Slowest relaxation of collisions that conserve two charges

N particles react by
A + C ⇌ 2B, k = 3 forward, 1 back
A + E ⇌ B + D, k = 9 forward, 2 back
B + E ⇌ C + D, k = 3 forward, 2 back
at rates k·nn′/N, or k·n(n − 1)/N for like reactants. Bound the master equation's least nonzero decay rate Δ, over all compositions, as N → ∞.

All bounds are rounded outwards (lower ones down, upper ones up). The percentage width comes from the printed bounds.

Write dp/dt = −Hp/N. Detailed balance holds at A:B:C:D:E = 1:3:3:3:2, so H is similar to a sum of positive terms hᵢⱼ, one for each pair of particles. It conserves n(B) + 2n(C) − n(D) and n(B) + 2n(C) + n(E). Two particles: H = [[3,−2], [−3,2]] on AC,BB; H = [[9,−2], [−9,2]] on AE,BD; H = [[3,−2], [−3,2]] on BE,CD; and H = 0 on any other pair. So a pair term has norm 11.

Upper bounds. The fractions obey a′ = −3ac − 9ae + b² + 2bd, b′ = 6ac + 9ae − 2b² − 2bd − 3be + 2cd, c′ = −3ac + b² + 3be − 2cd, d′ = 9ae − 2bd + 3be − 2cd, e′ = −9ae + 2bd − 3be + 2cd. Near an equilibrium, linear observables are eigenfunctions up to an error of order 1/√N, so each nonzero eigenvalue x of the linearized dynamics is at least Δ. Among the species present, its matrix is minus the Jacobian. For absent species it is instead minus the rate matrix of one such particle in that background, which counts as lost when a reaction leaves two of them. A search for equilibria with low x gave these examples. By composition A:B:C:D:E,
0:0:1:0:0 has [[3,0,0,0,0], [0,0,0,0,0], [0,0,0,0,0], [0,0,0,2,0], [0,0,0,0,0]], x³(x − 2)(x − 3) = 0, so Δ ≤ 2.
0:0:0:1:0 has [[0,0,0,0,0], [0,2,0,0,0], [0,0,2,0,0], [0,0,0,0,0], [0,0,0,0,0]], x³(x − 2)² = 0, so Δ ≤ 2.
1:0:0:18:0 has [[0,0,0,0,0], [0,36,0,0,−9], [0,0,39,0,0], [0,0,0,0,0], [0,−36,0,0,9]]/19, x³(19x − 39)(19x − 45) = 0, so Δ ≤ 39/19.
0:0:9:0:1 has [[36,0,0,0,0], [0,3,0,−18,0], [0,0,0,0,0], [0,−3,0,18,0], [0,0,0,0,0]]/10, x³(10x − 21)(5x − 18) = 0, so Δ ≤ 21/10.
0:0:0:9:1 has [[9,−18,0,0,0], [−9,21,−18,0,0], [0,−3,18,0,0], [0,0,0,0,0], [0,0,0,0,0]]/10, x³(100x² − 480x + 513) = 0, so Δ ≤ (24 − 3√7)/10 ≤ 1.607.
27:9:1:486:36 has [[327,−990,81,−18,243], [−330,1116,−1134,16,−216], [3,−126,1053,2,−27], [−324,864,972,20,−270], [324,−864,−972,−20,270]]/559, x³(312481x² − 1557374x + 1825224) = 0, so Δ ≤ 1.885.

Lower bounds. H² sums products of pair terms that coincide (≥ 0), share one particle (T) or are disjoint (R ≥ 0). If T + tR ≥ κH for n particles and some fixed t, averaging over the n-subsets of N particles gives T + tR(n − 3)/(N − 3) ≥ κH(N − 2)/(n − 2). For large N the left side is at most H², so Δ ≥ κ/(n − 2). For n = 3, κ is the least generalized eigenvalue away from the zero mode. On the classes of connected states on which H acts, leaving out repeated spectra:
AAC,ABB: H = [[6,−2], [−6,2]], T = [[18,−6], [−18,6]], κ = 3
AAE,ABD: H = [[18,−2], [−18,2]], T = [[162,−18], [−162,18]], κ = 9
ABC,BBB: H = [[3,−6], [−3,6]], T = [[12,−24], [−12,24]], κ = 4
ABE,ACD,BBD: H = [[12,−2,−4], [−3,5,−2], [−9,−3,6]], T = [[72,−12,−24], [−18,12,0], [−54,0,24]], (κ − 2)(κ − 6) = 0, κ = 2
ACE,BBE,BCD: H = [[12,−2,−2], [−3,8,−2], [−9,−6,4]], T = [[54,−18,−6], [−27,42,−8], [−27,−24,14]], 5κ² − 46κ + 99 = 0, κ = (23 − √34)/5
ADE,BDD: H = [[9,−4], [−9,4]], T = [[18,−8], [−18,8]], κ = 2
AEE,BDE,CDD: H = [[18,−2,0], [−18,5,−4], [0,−3,4]], T = [[162,−24,8], [−216,36,−16], [54,−12,8]], κ² − 11κ + 12 = 0, κ = (11 − √73)/2
So Δ ≥ 1.22.
For n = 4, t = 1, κ is the least generalized eigenvalue away from the zero mode. On the worst classes of connected states on which H acts, leaving out repeated spectra:
AAAC,AABB: H = [[9,−2], [−9,2]], T + R = [[54,−12], [−54,12]], κ = 6
AABE,AACD,ABBD: H = [[21,−2,−4], [−3,8,−2], [−18,−6,6]], T + R = [[306,−24,−60], [−36,42,−6], [−270,−18,66]], 3κ² − 59κ + 222 = 0, κ = (59 − √817)/6
AAEE,ABDE,ACDD,BBDD: H = [[36,−2,0,0], [−36,14,−4,−8], [0,−3,7,−2], [0,−9,−3,10]], T + R = [[972,−78,8,16], [−1404,216,−40,−96], [108,−30,32,0], [324,−108,0,80]], 4κ³ − 163κ² + 1549κ − 3912 = 0, κ = 4.163
ABCE,ACCD,BBBE,BBCD: H = [[15,−4,−6,−4], [−3,10,0,−2], [−3,0,15,−2], [−9,−6,−9,8]], T + R = [[162,−56,−114,−28], [−42,74,36,−14], [−57,24,186,−24], [−63,−42,−108,66]], 7κ³ − 201κ² + 1814κ − 5190 = 0, κ = 6.210
ABEE,ACDE,BBDE,BCDD: H = [[24,−2,−4,0], [−6,14,−2,−4], [−18,−3,12,−4], [0,−9,−6,8]], T + R = [[432,−54,−96,24], [−162,126,6,−36], [−432,9,162,−48], [162,−81,−72,60]], 4κ³ − 135κ² + 1296κ − 3753 = 0, κ = 5.779
ACCE,BBCE,BCCD: H = [[15,−2,−2], [−6,8,−4], [−9,−6,6]], T + R = [[126,−24,−12], [−72,60,−24], [−54,−36,36]], (κ − 6)(κ − 9) = 0, κ = 6
ACEE,BBEE,BCDE,CCDD: H = [[21,−2,−2,0], [−3,14,−2,0], [−18,−12,7,−8], [0,0,−3,8]], T + R = [[270,−36,−30,16], [−54,156,−26,16], [−270,−156,86,−80], [54,36,−30,48]], (κ − 12)(4κ² − 71κ + 228) = 0, κ = (71 − √1393)/8
ADDE,BDDD: H = [[9,−6], [−9,6]], T + R = [[36,−24], [−36,24]], κ = 4
ADEE,BDDE,CDDD: H = [[18,−4,0], [−18,7,−6], [0,−3,6]], T + R = [[198,−56,24], [−252,80,−48], [54,−24,24]], κ² − 15κ + 32 = 0, κ = (15 − √97)/2
AEEE,BDEE,CDDE: H = [[27,−2,0], [−27,8,−4], [0,−6,4]], T + R = [[486,−48,8], [−648,90,−28], [162,−42,20]], κ² − 23κ + 78 = 0, κ = (23 − √217)/2
BCEE,CCDE: H = [[6,−4], [−6,4]], T + R = [[30,−20], [−30,20]], κ = 5
So Δ ≥ 1.28.

Lower bounds on Δ as n grows. Knabe's version uses only the n-particle gap ε and the pair term's norm, and the other columns are κ/(n − 2):
n | largest matrix | gap ε of H ≥ | Knabe (ε − 11)/(n − 2) | t = 0 | t = 1 | t = 100 | seconds
3 | 3 | 6.553 | none | 1.22 | 1.22 | 1.22 | 0.07
4 | 4 | 8.134 | none | 1.28 | 1.28 | 1.28 | 0.2
5 | 6 | 9.737 | none | 4/3 | 4/3 | 4/3 | 0.2
7 | 9 | 13 | 2/5 | 7/5 | 7/5 | 7/5 | 0.5
10 | 16 | 18 | 7/8 | 1.46 | 1.46 | 1.46 | 1
15 | 31 | 26.19 | 1.16 | 1.527 | 1.527 | 1.527 | 3

So 1.527 ≤ Δ ≤ 1.607, a width of 5.0% of the upper bound. A worst state (uncertified) at n = 15, t = 100 has mean composition 1:≈0:5:84:10%, against 0:0:0:90:10% for the best equilibrium above.